Is there a bond in the 11nδ state of OH⁸⁺?

An electron in ℝ³ has H = −½Δ − 8/r_A − 1/r_B in atomic units, with A and B fixed R apart. In ξ = (r_A+r_B)/R and η = (r_B−r_A)/R, the level that becomes 11n in the united atom, 11nδ, has axial angular momentum m = 2, no node in ξ and 8 nodes in η. With its energy E(R), does W = E + 8/R have a well, or dip under its limit at infinite R?

Bounds are rounded outwards (lower ones down, upper ones up), with distances after "good to" rounded up. The percentage and the limit on t come from the printed numbers, and are rounded down.

The levels 3dδ, 4fδ, … differ only in η nodes and never cross. At large R the first 8 go to A's n = 3 to 10, so 11nδ ends at −32/121 on A, with n = 11 and parabolic numbers n₁ = 0, n₂ = 8. There W ≈ −32/121 + 7/R − 33/(2R²) − 3993/(16R³) (uncertified), which repels at long range through the charges 1 and 7 of the fragments.

With E = −2p²/R², 2r_Ar_B(H−E) is the sum of X = −∂(ξ²−1)∂ + 4/(ξ²−1) + p²(ξ²−1) − 9Rξ on ξ > 1 and Y = −∂(1−η²)∂ + 4/(1−η²) + p²(1−η²) − 7Rη on |η| < 1. X's lowest eigenvalue α and Y's ninth β grow with p and cancel at the level, so 11nδ lies above a trial energy exactly when α + β > 0 there. On Laguerre and Legendre series, X and Y are diagonal plus a sum of squares. Dropping the squares beyond a cut gives exact floors under α and β, and zeroing the coefficients beyond it gives ceilings. At R = 21, cuts at N Laguerre and L Legendre terms give:
N | L | W ≥ | W ≤ | above −32/121?
2 | 10 | −0.492 | 0.152 | undecided
3 | 12 | −0.176 | 0.076 | yes
3 | 14 | −0.084 | 0.041 | yes
4 | 16 | 0.001 | 0.022 | yes
4 | 18 | 0.013 | 0.018 | yes
5 | 20 | 0.016 | 0.017 | yes

By the virial theorem the product RE falls as R grows, with slope −⟨−½Δ⟩. So a floor under E at R keeps W ≥ −32/121 inwards as far as (RE + 8)/(−32/121). From R = 120:
E(120) ≥ −0.275, so RW ≥ 120×(−0.275) + 8 = −25, good to 95.
E(95) ≥ −0.278, so RW ≥ 95×(−0.278) + 8 = −18.41, good to 70.
E(70) ≥ −0.284, so RW ≥ 70×(−0.284) + 8 = −11.88, good to 45.
E(45) ≥ −0.299, so RW ≥ 45×(−0.299) + 8 = −5.455, good to 21.
E(21) ≥ −0.365, so RW ≥ 21×(−0.365) + 8 = 0.335, which isn't negative.
These 5 steps (60 ms) prove W ≥ −32/121 for all R ≤ 120. They exclude neither a well above −32/121 nor one beyond 120. The 7/R alone would allow steps of 7/(32/121) ≈ 26.5; the first is 25, and the shortest but the last 24.

At R = 21, E ≤ −0.3640 lies at least 0.0995 under −32/121, which is at least 26.1% of the repulsion 8/21. Multiplying both charges by t and dividing R by t multiplies E by t² and the repulsion by t³, so 11nδ would dip under its limit for t < 0.261.